Building Bazley's bound for ¹Σ⁺, ³Σ⁺ and ³Π in two electrons on charges 3/2, 3/2 and 1/2 (line, R = 2.5 bohr)

Two electrons move in the continuum around fixed point charges: X(1), X(2) and X(3) lie on a line in that order, with spacing R, where R = 2.5. In atomic units Ĥ = h₁ + h₂ + 1/r₁₂, with h = −∇²/2 − (3/2)/r_X(1) − (3/2)/r_X(2) − (1/2)/r_X(3). Energies omit the Coulomb energy among the centres, (3/4)/2.5 + (9/4)/2.5 + (3/4)/5 = 1.35. The point group is C∞v, of whose rotations about the z axis only multiples of 45° are used to sort the states. In each of the sectors ¹Σ⁺ (totally symmetric), ³Σ⁺ and ³Π (transforming like x), the levels are E₀ ≤ E₁ ≤ …, with each multiplet counted once. Which configurations carry the lower bound on E₀?

Bounds are rounded outwards (lower ones down, upper ones up). Gaps and percentages come from the printed numbers.

The states of h below −0.318 are counted by the eigenvalues above 1 of its Birman–Schwinger kernel. Expanding that in 1518 Sturmians, with a bound on the rest, shows that eigenvalue number 28 is at most 0.973, so there are only 27: 9×σ + 5×π + 3×δ + φ. Gaussian orbitals |i⟩ approximate those, and 2×π + 4×σ more, marked °, allow for correlation. Bounds on their residuals prove h ≥ Σ eᵢ|i⟩⟨i| − 0.318(1 − P), where P projects on all 35. These are the main ones used below, with their radius about the centre of charge, their mean inverse distance from each kind of centre (which shows where they sit) and their e:

orbital | √⟨r²⟩ | ⟨1/r_X(1)⟩ | ⟨1/r_X(2)⟩ | ⟨1/r_X(3)⟩ | e
1σ | 1.47 | 0.76 | 1.14 | 0.32 | −1.9986
2σ | 1.90 | 1.19 | 0.83 | 0.28 | −1.7208
1π | 2.55 | 0.42 | 0.47 | 0.27 | −0.9374
3σ | 3.18 | 0.30 | 0.50 | 0.69 | −0.9117
4σ | 3.2 | 0.44 | 0.45 | 0.24 | −0.7631
5σ | 4.1 | 0.45 | 0.33 | 0.22 | −0.6790
2π | 3.5 | 0.36 | 0.35 | 0.29 | −0.6555
3π | 5.2 | 0.23 | 0.27 | 0.20 | −0.4957
6σ | 4.8 | 0.30 | 0.32 | 0.38 | −0.4861
4π | 5.2 | 0.24 | 0.23 | 0.25 | −0.4055
6π° | 3.8 | 0.40 | 0.61 | 0.26 | −0.2674
10σ° | 3.9 | 0.68 | 0.55 | 0.38 | −0.2402
13σ° | 4.1 | 0.78 | 0.72 | 0.27 | −0.0734

Without repulsion a configuration has its bare energy, the sum of its e. A state with an electron outside P is only known to lie above −1.9986 − 0.318 = −2.3166, a ceiling on every bound from these orbitals. Bazley's projection restores part of the repulsion: by Cauchy–Schwarz, 1/r₁₂ is at least the operator that is (Q r₁₂ Q)⁻¹ on a set Q of configurations and 0 elsewhere, so that replacement lowers every level. A bound is set either by an eigenvalue of the matrix inside Q or by something left outside. Q starts from the lowest configuration. Each later step adds the lowest one outside if that holds the bound down, and otherwise the one that gains most at that step. The first few give a certificate: with their bare energies D on a diagonal and a rounded matrix M ≥ Q r₁₂ Q, completing squares in D + M⁻¹ − x leaves as many negative ones as there are eigenvalues below x. That is done with the exact M⁻¹ and shown rounded, without terms under 0.0005, and rounding M and x can leave it a little below the table's row for the same configurations. The conclusions use each table's last row, and not these short certificates.

¹Σ⁺ has 13·14/2 (σ⊗σ) + 7·8/2 (π⊗π) + 3·4/2 (δ⊗δ) + 1·2/2 (φ⊗φ) = 126 configurations. From above, 256 correlated Gaussians give −3.4228, which leaves 0.5744 to recover from bare (1σ)².

added to Q | its bare energy | bound set by | E₀ ≥ | recovered
(1σ)² | −1.9986 − 1.9986 = −3.9972 | 1σ 2σ | −3.7194 | 48.4%
1σ 2σ | −1.9986 − 1.7208 = −3.7194 | Q's matrix | −3.4701 | 91.8%
1σ 3σ | −1.9986 − 0.9117 = −2.9103 | Q's matrix | −3.4629 | 93.0%
(1π)² | −0.9374 − 0.9374 = −1.8748 | Q's matrix | −3.4605 | 93.4%
1σ 5σ | −1.9986 − 0.6790 = −2.6776 | Q's matrix | −3.4583 | 93.8%
1σ 10σ° | −1.9986 − 0.2402 = −2.2388 | Q's matrix | −3.4563 | 94.2%
1σ 6σ | −1.9986 − 0.4861 = −2.4847 | Q's matrix | −3.4533 | 94.7%
all 126 |  | Q's matrix | −3.4365 | 97.6%

For the first three, with x = −3.464:

rows of M | rows of M⁻¹, to four decimals | diagonal of D + M⁻¹ − x
1.872  −0.254  −0.373 | 0.5604  0.0954  0.0665 | 0.0272
−0.254  1.536  −0.062 | 0.0954  0.6678  0.0238 | 0.4124
−0.373  −0.062  3.232 | 0.0665  0.0238  0.3175 | 0.8712

The quadratic form is about 0.871(v₃ + 0.076v₁ + 0.027v₂)² + 0.412(v₂ + 0.227v₁)² + 0.0009v₁². Outside Q nothing is below (2σ)² at −3.4416, so E₀ ≥ −3.464, against the table's −3.4629.

³Σ⁺ has 13·12/2 (σ⊗σ) + 7·6/2 (π⊗π) + 3·2/2 (δ⊗δ) = 102 configurations. From above, 256 correlated Gaussians give −3.3223, which leaves 0.3971 to recover from bare 1σ 2σ.

added to Q | its bare energy | bound set by | E₀ ≥ | recovered
1σ 2σ | −1.9986 − 1.7208 = −3.7194 | Q's matrix | −3.3525 | 92.4%
2σ 3σ | −1.7208 − 0.9117 = −2.6325 | Q's matrix | −3.3465 | 93.9%
2σ 5σ | −1.7208 − 0.6790 = −2.3998 | Q's matrix | −3.3439 | 94.6%
2σ 10σ° | −1.7208 − 0.2402 = −1.9610 | Q's matrix | −3.3418 | 95.1%
2σ 6σ | −1.7208 − 0.4861 = −2.2069 | Q's matrix | −3.3386 | 95.9%
1σ 5σ | −1.9986 − 0.6790 = −2.6776 | Q's matrix | −3.3366 | 96.4%
1σ 13σ° | −1.9986 − 0.0734 = −2.0720 | Q's matrix | −3.3353 | 96.7%
all 102 |  | Q's matrix | −3.3287 | 98.4%

For the first three, with x = −3.347:

rows of M | rows of M⁻¹, to four decimals | diagonal of D + M⁻¹ − x
2.74  −0.48  −0.27 | 0.3767  0.0487  0.0321 | 0.0043
−0.48  3.96  −0.38 | 0.0487  0.2613  0.0301 | 0.9758
−0.27  −0.38  3.74 | 0.0321  0.0301  0.2728 | 1.2200

The quadratic form is about 1.220(v₃ + 0.026v₁ + 0.025v₂)² + 0.975(v₂ + 0.049v₁)² + 0.0011v₁². Outside Q nothing is below 1σ 3σ at −2.9103, so E₀ ≥ −3.347, against the table's −3.3439.

³Π has 13·7 (σ⊗π) + 7·3 (π⊗δ) + 3·1 (δ⊗φ) = 115 configurations. From above, 256 correlated Gaussians give −2.5604, which leaves 0.3756 to recover from bare 1σ 1π.

added to Q | its bare energy | bound set by | E₀ ≥ | recovered
1σ 1π | −1.9986 − 0.9374 = −2.9360 | 2σ 1π | −2.6582 | 74.0%
2σ 1π | −1.7208 − 0.9374 = −2.6582 | 1σ 2π | −2.6541 | 75.1%
1σ 2π | −1.9986 − 0.6555 = −2.6541 | Q's matrix | −2.5863 | 93.1%
1σ 3π | −1.9986 − 0.4957 = −2.4943 | Q's matrix | −2.5831 | 94.0%
2σ 2π | −1.7208 − 0.6555 = −2.3763 | Q's matrix | −2.5805 | 94.6%
1σ 6π° | −1.9986 − 0.2674 = −2.2660 | Q's matrix | −2.5782 | 95.3%
1π 4σ | −0.9374 − 0.7631 = −1.7005 | Q's matrix | −2.5760 | 95.8%
all 115 |  | Q's matrix | −2.5667 | 98.3%

For the first four, with x = −2.585:

rows of M | rows of M⁻¹, to four decimals | diagonal of D + M⁻¹ − x
2.87  −0.09  −0.02  −0.65 | 0.3592  0.0121  0.0045  0.0459 | 0.0082
−0.09  2.93  −0.36  −0.03 | 0.0121  0.3460  0.0353  0.0043 | 0.2728
−0.02  −0.36  3.55  −0.10 | 0.0045  0.0353  0.2855  0.0064 | 0.2164
−0.65  −0.03  −0.10  5.11 | 0.0459  0.0043  0.0064  0.2017 | 0.2924

The quadratic form is about 0.292(v₄ + 0.157v₁ + 0.015v₂ + 0.022v₃)² + 0.273(v₂ + 0.042v₁ + 0.129v₃)² + 0.212(v₃ + 0.010v₁)² + 0.0005v₁². Outside Q nothing is below 1σ 4π at −2.4041, so E₀ ≥ −2.585, against the table's −2.5831.

Taking out of the full Q every configuration with an orbital of one symmetry lowers the bounds by:

orbitals | ¹Σ⁺ | ³Σ⁺ | ³Π
σ | 0.5607 (to bare (1σ)²) | 0.3907 (to bare 1σ 2σ) | 0.3693 (to bare 1σ 1π)
π | 0.0070 | 0.0015 | 0.3693 (to bare 1σ 1π)
δ | under 0.0001 | under 0.0001 | 0.0019
φ | under 0.0001 | unused | under 0.0001

The full bounds took 21 s. In the vector that attains each (uncertified), the slack comes from the projected repulsion and from replacing h by e. Those two parts reach from the unrounded bound up to that vector's own true energy, and so need not add up to the gap to the Gaussians' upper bound. That gap is also given relative to the ionization energy (the ion's ground energy, from a separate trial function, less this level's upper bound: −1.997 + 3.422 = 1.425 for ¹Σ⁺, −1.997 + 3.322 = 1.325 for ³Σ⁺, −1.997 + 2.560 = 0.563 for ³Π).

sector | leading weights | true − projected repulsion | ⟨h₁ + h₂⟩ − bare | gap
¹Σ⁺ | (1σ)² 0.835, (2σ)² 0.103, 1σ 2σ 0.047 | 0.4851 − 0.4718 = 0.0133 | 0.0035 | 0.0137 (0.96%)
³Σ⁺ | 1σ 2σ 0.991, 2σ 3σ 0.0036, 1σ 5σ 0.0014 | 0.3837 − 0.3802 = 0.0035 | 0.0034 | 0.0064 (0.48%)
³Π | 1σ 1π 0.944, 1σ 3π 0.035, 2σ 2π 0.010 | 0.3456 − 0.3403 = 0.0053 | 0.0036 | 0.0063 (1.1%)